Three electrons on a ring with a sideways force

Three electrons (ħ = m = 1) move in the continuum on a ring of circumference 12, with −6 ≤ x ≤ 6, in the potential v(x) = −0.5 cos(πx/6). They have the softened Coulomb repulsion w(r) = 2/√(r² + 1) along the chord r = (12/π)|sin(πΔx/12)|. E is the lowest doublet without flux. What does a flux Φ of half a quantum do?

Bounds, including those on w and one-electron levels, are rounded outwards (lower ones down, upper ones up). Gaps come from the printed numbers.

The lowest one-electron levels are:
Φ | orbital | free wavenumber | energy to first order in v | certified at least
0 | 1 | 0 | 0 + 0 | −0.324
0 | 2, 3 | ±(1/6)π | 0.137 + 0 ± 0 | 0.008, 0.278
0 | 4, 5 | ±(1/3)π | 0.548 + 0 ± 0 | 0.585, 0.639
½ | 1, 2 | ±(1/12)π | 0.034 + 0 ± 0.250 | −0.324, 0.006
½ | 3, 4 | ±(1/4)π | 0.308 + 0 ± 0 | 0.304, 0.466
Dropping w gives E ≥ −2 × 0.324 + 0.008 = −0.640, and w ≥ w(12/π) ≥ 0.506 for each of three pairs raises that to 0.878.

A preliminary trial state gives E ≤ 2.04. Bazley's inequality w ≥ P[P(w + c)⁻¹P]⁻¹P − c holds for any projection P and shift c > 0. If P keeps the orbital products with energy under the cutoff 2.04 + 3c, all others stay at or above 2.04, and a finite matrix gives the bound. Projected singly, the pairs in the orbitals (1,1,2), even or odd under exchange, would trade means for harmonic means:
pair | number | ⟨w⟩ | 1/⟨1/(w + 0.2)⟩ − 0.2
(1,1) even | 1 | 1.328 | 1.185
(1,2) odd | 1.5 | 1.061 − 0.238 ≈ 0.823 | 0.765
(1,2) even | 0.5 | 1.061 + 0.238 ≈ 1.299 | 1.151
First order is about −0.640 + 1.328 + 1.5 × 0.823 + 0.5 × 1.299 ≈ 2.572. The cutoff 2.64 keeps 122 doublets and gives 2.029. The best trial state's main configurations in the first eight orbitals have these uncertified weights.
orbitals | energy | in that matrix's lowest state | in the best trial state
(1,1,2) | −2 × 0.324 + 0.008 = −0.640 | 0.3800 | 0.3787
(1,2,3) | −0.324 + 0.008 + 0.278 = −0.038 | 0.3591 | 0.3593
(1,1,4) | −2 × 0.324 + 0.585 = −0.063 | 0.1261 | 0.1264
(1,3,4) | −0.324 + 0.278 + 0.585 = 0.539 | 0.0618 | 0.0621
(1,2,5) | −0.324 + 0.008 + 0.639 = 0.323 | 0.0343 | 0.0341
(2,3,5) | 0.008 + 0.278 + 0.639 = 0.925 | 0.0083 | 0.0085
(2,2,4) | 2 × 0.008 + 0.585 = 0.601 | 0.0082 | 0.0082
all others | – | 0.0222 | 0.0227

Rayleigh–Ritz gives upper bounds, and gaps are relative to w's effect, 2.67.
c | cutoff | states | lower | upper | gap | time
0.2 | 2.64 | 122 | 2.02992 | 2.03091 | 0.037% | 40 ms
1 | 5.04 | 312 | 2.03044 | 2.03058 | 0.0052% | 80 ms
3 | 11.04 | 1000 | 2.0305305 | 2.0305382 | 0.00029% | 0.57 s
So 2.0305305 ≤ E ≤ 2.0305382. The trial state has ⟨Σw⟩ ≈ 2.21 and largest natural occupations 1.704, 0.976, 0.245, 0.046.

The same method encloses the other states.
state | bound without w | main orbitals and weight | lower | upper | minus E
lowest quartet at Φ = 0 | −0.038 | (1,2,3), 77% | 2.082019 | 2.082031 | [0.0514808, 0.0515005]
lowest doublet at Φ = ½ | −0.642 | (1,1,2), 34% | 1.9930168 | 1.9930234 | [−0.0375214, −0.0375071]
lowest quartet at Φ = ½ | −0.014 | (1,2,3), 76% | 2.151710 | 2.151724 | [0.1211718, 0.1211935]
The flux lowers the ground state by between 0.0375071 and 0.0375214. The ground state is a doublet at both fluxes.

Other repulsions give:
w | ground state at Φ = 0 | at Φ = ½ | shift
0.2/√(r² + 1) | doublet [−0.32355, −0.32352] | doublet [−0.32710, −0.32707] | [−0.00358, −0.00352]
0.5/√(r² + 1) | doublet [0.12826, 0.12832] | doublet [0.12136, 0.12142] | [−0.00696, −0.00684]
1/√(r² + 1) | doublet [0.82458, 0.82467] | doublet [0.80810, 0.80819] | [−0.01657, −0.01639]
3/√(r² + 1) | quartet [3.06800, 3.06801] | doublet [3.03705, 3.03707] | [−0.03096, −0.03093]